Beyond T2 with three-electron density matrices: cyclotrisilane (Si₃H₆), (6e, 6o)

The model geometry is D3h, with these bond lengths in Å: Si1–Si2, Si1–Si3, Si2–Si3 2.34; Si1–H1, Si1–H2, Si2–H3, Si2–H4, Si3–H5, Si3–H6 1.47. Angle: H1–Si1–Si2 122°. Dihedral: Si3–Si1–Si2–H3 about −111°. H is the Coulomb Hamiltonian of 6 electrons in the 6 natural orbitals of a ¹A₁ CASSCF/def2-SVP solution, with 21 inner orbitals (9 a₁, 2 a₂, 4 b₁, 6 b₂) kept full. This finite model is defined by its integrals in double precision, and its lower bounds say nothing about the continuum.

Orbitals (C2v labels; main atomic weights):
1 (a₁): σ(Si–Si); Si 3p 62%, Si 3s 35%
2 (a₁): σ(Si2–Si3); Si2/Si3 3p 76%, Si1 3s 9%
3 (b₂): σ(Si1–Si2, Si1–Si3); Si1 3p 49%, Si2/Si3 3p 35%
4 (b₂): σ*(Si–Si); Si 3p 93%
5 (a₁): σ*(Si1–Si2, Si1–Si3); Si2/Si3 3p 29%, Si1 3s 29%, Si2/Si3 3s 15%
6 (b₂): σ*(Si2–Si3); Si2/Si3 3s 44%, Si2/Si3 3p 28%

The determinant Φ with occupations |222000⟩ lies at −869.9543 hartree. E is H's lowest singlet eigenvalue, in millihartree (mEh) from there, and −E will be called the correlation energy. How much of the gap that the two-electron conditions leave do the four three-electron conditions close, and which of them matter?

Energy bounds are rounded outwards (lower ones down, upper ones up). The gaps and percentages that follow come from the printed numbers.

⟨H⟩ is linear in the one- and two-electron density matrices (the moments), so its minimum under conditions that every state obeys is a lower bound, here certified in interval arithmetic. The minimizing moments are called the optimum. With annihilators a, occupations n = a†a and their total N, ⟨B†B⟩ ≥ 0 for any linear combination B of monomials aa (D), a†a† (Q) or a†a (G). For aaa (T1) or a†aa (T2), the three-electron terms cancel in ⟨B†B + BB†⟩ ≥ 0. The moments are spin-invariant, and obey the sum rules ⟨X(N − 6)⟩ = ⟨XS_z⟩ = 0 for X = 1 or a†a.

Full CI (92 ¹A₁ functions) gives a state Ψ with the leading weights |222000⟩ 0.964, |211110⟩ 0.0050, |121011⟩ 0.0028, |112101⟩ 0.0026, |121110⟩ 0.0026, |220101⟩ 0.0025. Ψ proves E ≤ −35.8235 and is numerically exact, so a lower bound's gap to that is its own slack. With two-electron moments alone:
conditions | E ≥ | gap | gap over −E | seconds
DQG | −37.188 | 1.3645 | 3.8% | 0.08
DQG+T1 | −36.240 | 0.4165 | 1.2% | 0.1
DQG+T1+T2 | −35.8685 | 0.0450 | 0.13% | 0.6

T1 and T2 each ask only that a sum of two squares be positive. With three-electron moments as further unknowns, each square can be held positive alone: ⟨B†B⟩ ≥ 0 for B of type aaa (D3) and a†a†a† (Q3), which add up to T1, and a†aa (E3) and a†a†a (F3), which add up to T2. The sum rules, now also with X = a†a†aa, tie the 20 electron triples to the 15 pairs. The unknowns grow from 201 to 1,571, and the new conditions are matrices of these sizes, by spatial symmetry.
operators | a₁ | b₂
D3, Q3, spin 1/2 | 35 | 35
D3, Q3, spin 3/2 | 10 | 10
E3, F3, spin 1/2 | 108 | 108
E3, F3, spin 3/2 | 45 | 45

Each line below adds some of them to DQG+T1+T2. An eigenvalue is the least value of a condition's mean square over B with coefficients of norm 1, and the last column has those below −10⁻⁵ of the conditions left out, at the optimum found. That optimum is uncertified. Its three-electron moments do not enter ⟨H⟩ and need not be unique, so one violated inequality can sometimes be mended at no cost, even where the whole condition cannot.
added | E ≥ | gap over −E | share of the DQG+T1+T2 gap closed | seconds | eigenvalues
D3 and Q3 | −35.8685 | 0.13% | 0% | 3.7 | E3 −0.00060, F3 −0.00067
E3 | −35.8277 | 0.012% | 91% | 4.7 | Q3 −0.00002, F3 −0.00004
F3 | −35.8270 | 0.0098% | 92% | 4.9 | D3 −0.00007, E3 −0.00010
E3 and F3 | −35.8241 | 0.0017% | 99% | 6.2 | –
all four | −35.8241 | 0.0017% | 99% | 6.1 | –

With D3 and Q3, the optimum violates F3, for example on orbitals 1 [σ(Si–Si)], 2 [σ(Si2–Si3)], 3 [σ(Si1–Si2, Si1–Si3)], 4 [σ*(Si–Si)], 5 [σ*(Si1–Si2, Si1–Si3)] and 6 [σ*(Si2–Si3)]. Take B₁ = a†₂↑a†₆↑a₃↓, B₂ = a†₁↑a†₄↑a₃↓, B₃ = a†₃↑a†₅↑a₃↓ and B₄ = a†₁↑a†₃↑a₄↓.
rounded mean of | Ψ | optimum
B₁†B₁ = (1−n₂↑)n₃↓(1−n₆↑) = n₃↓ − n₂↑n₃↓ − n₃↓n₆↑ + n₂↑n₃↓n₆↑ | 0.006087 | 0.006039
B₂†B₂ = (1−n₁↑)n₃↓(1−n₄↑) | 0.004110 | 0.004111
B₃†B₃ = (1−n₃↑)n₃↓(1−n₅↑) | 0.003160 | 0.003089
B₄†B₄ = (1−n₁↑)(1−n₃↑)n₄↓ | 0.000063 | 0.000045
B₁†B₂ = n₃↓a†₁↑a†₄↑a₆↑a₂↑ | 0.003226 | 0.003237
B₁†B₃ = n₃↓a†₃↑a†₅↑a₆↑a₂↑ | −0.001257 | −0.001240
B₁†B₄ = a†₃↓a₆↑a₂↑a†₁↑a†₃↑a₄↓ = −a†₁↑a†₃↑a†₃↓a₆↑a₄↓a₂↑ | −0.000029 | 0.000085
B₂†B₃ = n₃↓a†₃↑a†₅↑a₄↑a₁↑ | 0.001847 | 0.001837
B₂†B₄ = −(1−n₁↑)a†₃↑a†₃↓a₄↓a₄↑ | 0.000315 | 0.000338
B₃†B₄ = −(1−n₃↑)a†₁↑a†₃↓a₅↑a₄↓ | 0.000340 | 0.000229
For B = 2B₁ − 3B₂ + 2B₃ + 7B₄, the last column gives ⟨B†B⟩ = 4×0.006039 + 9×0.004111 + 4×0.003089 + 49×0.000045 − 12×0.003237 − 8×0.001240 + 28×0.000085 − 12×0.001837 − 42×0.000338 + 28×0.000229 = −0.000496, against 0.001611 in Ψ. T2 lets this pass, because the optimum's ⟨BB†⟩ is about 46, which makes up for it. Imposing this 4×4 block alone gains next to nothing.

The optima can be compared with Ψ. In this selection, n with no arrow counts both spins, and S is an orbital's spin.
rounded mean of | Ψ | all four | DQG+T1+T2 | DQG
n₁ | 1.985 | 1.985 | 1.985 | 1.984
n₂, n₃ | 1.972 | 1.972 | 1.971 | 1.970
n₄ | 0.025 | 0.025 | 0.025 | 0.028
n₅, n₆ | 0.023 | 0.023 | 0.024 | 0.024
a†₆↑a†₆↓a₂↓a₂↑ | −0.048 | −0.048 | −0.048 | −0.047
a†₄↑a†₄↓a₂↓a₂↑ | −0.048 | −0.048 | −0.048 | −0.058
a†₅↑a†₅↓a₂↓a₂↑ | −0.031 | −0.031 | −0.031 | −0.041
S₄·S₅ | −0.005 | −0.005 | −0.005 | −0.004

So −35.8241 ≤ E ≤ −35.8235. The three-electron conditions divide the gap by about 0.0450/0.0006 = 75, for 10 times the run time.